A particle in a polyomino of 16 squares with one partition

· A B C ·
· D E F G
H I J K L
M N O P ·

A to P are unit squares. A wall of zero thickness stands between K and P. Bound the lowest eigenvalue λ of the continuum −∇² in the lettered region, with ψ = 0 on its walls. Is the five-point finite-difference eigenvalue a bound here?

Bounds are rounded outwards (lower ones down, upper ones up). Gaps and percentages come from the printed bounds.

Enlarging the region lowers λ, so the enclosing 5×4 box gives λ ≥ π²(1/25 + 1/16) ≥ 1.011. Rounding it into a disc of the same area 16 also lowers it (Faber–Krahn), so λ ≥ 2.4048²π/16 ≥ 1.135. Along a wall-to-wall chord of length ℓ, the kinetic energy is at least π²/ℓ² per unit probability. Summed over the axis-parallel chords through a point, 1/ℓ² is 1/25 + 1/16 = 41/400 in I and J; 1/16 + 1/16 = 1/8 in D, E, N and O; 1/25 + 1/9 = 34/225 in K; 1/16 + 1/9 = 25/144 in A, B and F; 1/9 + 1/9 = 2/9 in C; 1/25 + 1/4 = 29/100 in H and L; and no less in G, M and P. So λ ≥ 41π²/400 ≥ 1.011.

The inscribed 3×3 rectangle ABCDEFIJK gives λ ≤ 2π²/9 ≤ 2.194. A better trial state mixes the normalized ground states of four rectangles, each extended by zero: u₁ on ABCDEFIJK (3×3, level 2.194), u₂ on ABDEIJNO (2×4, level 3.085), u₃ on DEFGIJKL (4×2, level 3.085) and u₄ on HIJMNO (3×2, level 3.565). Where they overlap, (∫uᵢuⱼ, ∫∇uᵢ·∇uⱼ) is (0.722, 1.24) for u₁u₂ and u₁u₃; (0.113, −0.384) for u₁u₄; (0.509, 0.629) for u₂u₃; (0.486, 0.834) for u₂u₄; (0.140, −0.385) for u₃u₄. These are rounded to the safe side, and ψ = 10u₁ + 2u₂ + 4u₃ + 5u₄ has ∫ψ² ≥ 266.404 and ∫|∇ψ|² ≤ 491.969, so λ ≤ 1.847.

Hersch's method gives each shared edge its own number p, and adds p∫ψ² over that edge to the energy on one side and −p∫ψ² on the other, which changes nothing in total. Each square then separates into intervals with these Robin coefficients at their ends (∞ at walls), and λ is at least the lowest square's level. The table gives each interval's two coefficients and its ground state, with rounded constants and coordinates measured within the square, and adds up the exact levels, each rounded down.

square | x ends: ground state | y ends: ground state | level ≥
A | (∞, −0.68): sin(0.949x) | (−0.78, ∞): sin(0.795(1−y)) | 0.900 + 0.631 = 1.531
B | (0.68, 0.33): cos(0.953x − 0.62) | (−0.79, ∞): sin(0.777(1−y)) | 0.908 + 0.604 = 1.512
C | (−0.33, ∞): sin(1.33(1−x)) | (−1.08, ∞): sinh(0.494(1−y)) | 1.761 − 0.244 = 1.517
D | (∞, −0.48): sin(1.19x) | (−0.36, 0.78): sin(0.349(1−y) + 0.42) | 1.407 + 0.121 = 1.528
E | (0.48, 0.34): cos(0.874x − 0.50) | (0.11, 0.79): cos(0.866y − 0.13) | 0.763 + 0.749 = 1.512
F | (−0.34, 1.53): sin(0.689(1−x) + 0.42) | (0.21, 1.08): cos(1.02y − 0.20) | 0.475 + 1.036 = 1.511
G | (−1.53, ∞): sinh(1.33(1−x)) | (0.46, ∞): sin(1.82(1−y)) | −1.769 + 3.307 = 1.538
H | (∞, −1.59): sinh(1.41x) | (0.6, ∞): sin(1.88(1−y)) | −1.993 + 3.533 = 1.540
I | (1.59, −0.27): sin(0.781x + 0.46) | (0.64, 0.36): cos(0.953y − 0.59) | 0.610 + 0.907 = 1.517
J | (0.27, 0.77): cos(0.954x − 0.28) | (1.02, −0.11): cos(0.779y − 0.92) | 0.911 + 0.606 = 1.517
K | (−0.77, 0.98): sinh(0.714(1−x) + 0.93) | (∞, −0.21): sin(1.42y) | −0.511 + 2.028 = 1.517
L | (−0.98, ∞): sin(0.244(1−x)) | (∞, −0.46): sin(1.21y) | 0.059 + 1.455 = 1.514
M | (∞, −0.86): sin(0.639x) | (∞, −0.6): sin(1.05y) | 0.408 + 1.108 = 1.516
N | (0.86, −0.12): cos(0.712x − 0.88) | (∞, −0.64): sin(1.00y) | 0.507 + 1.005 = 1.512
O | (0.12, 2.9): sin(1.26(1−x) + 0.41) | (∞, −1.02): sinh(0.245y) | 1.579 − 0.061 = 1.518
P | (−2.9, ∞): sinh(2.88(1−x)) | (∞, ∞): sin(πy) | −8.306 + 9.869 = 1.563

Hence λ ≥ 1.511, set by F. Subdividing tightens this. Each row below uses the optimal p on its grid for the lower bound, and Rayleigh–Ritz with piecewise biquadratic functions for the upper one. Graded parts grow as 1:3:5:… from both ends.

parts per side | numbers p | functions | lower | upper | gap/upper | time
1 | 22 | 45 | 1.517 | 1.663 | 8.8% | 8 ms
2 equal | 108 | 217 | 1.564 | 1.645 | 4.9% | 30 ms
4 equal | 472 | 945 | 1.596 | 1.637 | 2.5% | 60 ms
8 equal | 1968 | 3937 | 1.613 | 1.634 | 1.3% | 0.2 s
8 graded | 1968 | 3937 | 1.6210 | 1.6306 | 0.59% | 0.2 s
16 graded | 8032 | 16065 | 1.6270 | 1.6300 | 0.18% | 1.1 s

The certificate's 1.511 closes 76% of the gap between Faber–Krahn's 1.135 and the upper bound 1.6300.

On a box, the five-point Laplacian always underestimates λ. On this region it gives, in floating point:

spacing | inner points | eigenvalue | verdict
1/2 | 45 | 1.7020 | too high
1/3 | 115 | 1.6813 | too high
1/4 | 217 | 1.6691 | too high
1/6 | 517 | 1.6561 | too high
1/8 | 945 | 1.6494 | too high
1/12 | 2185 | 1.6426 | too high
1/16 | 3937 | 1.6393 | too high
1/24 | 8977 | 1.6359 | too high

So it is not a lower bound here.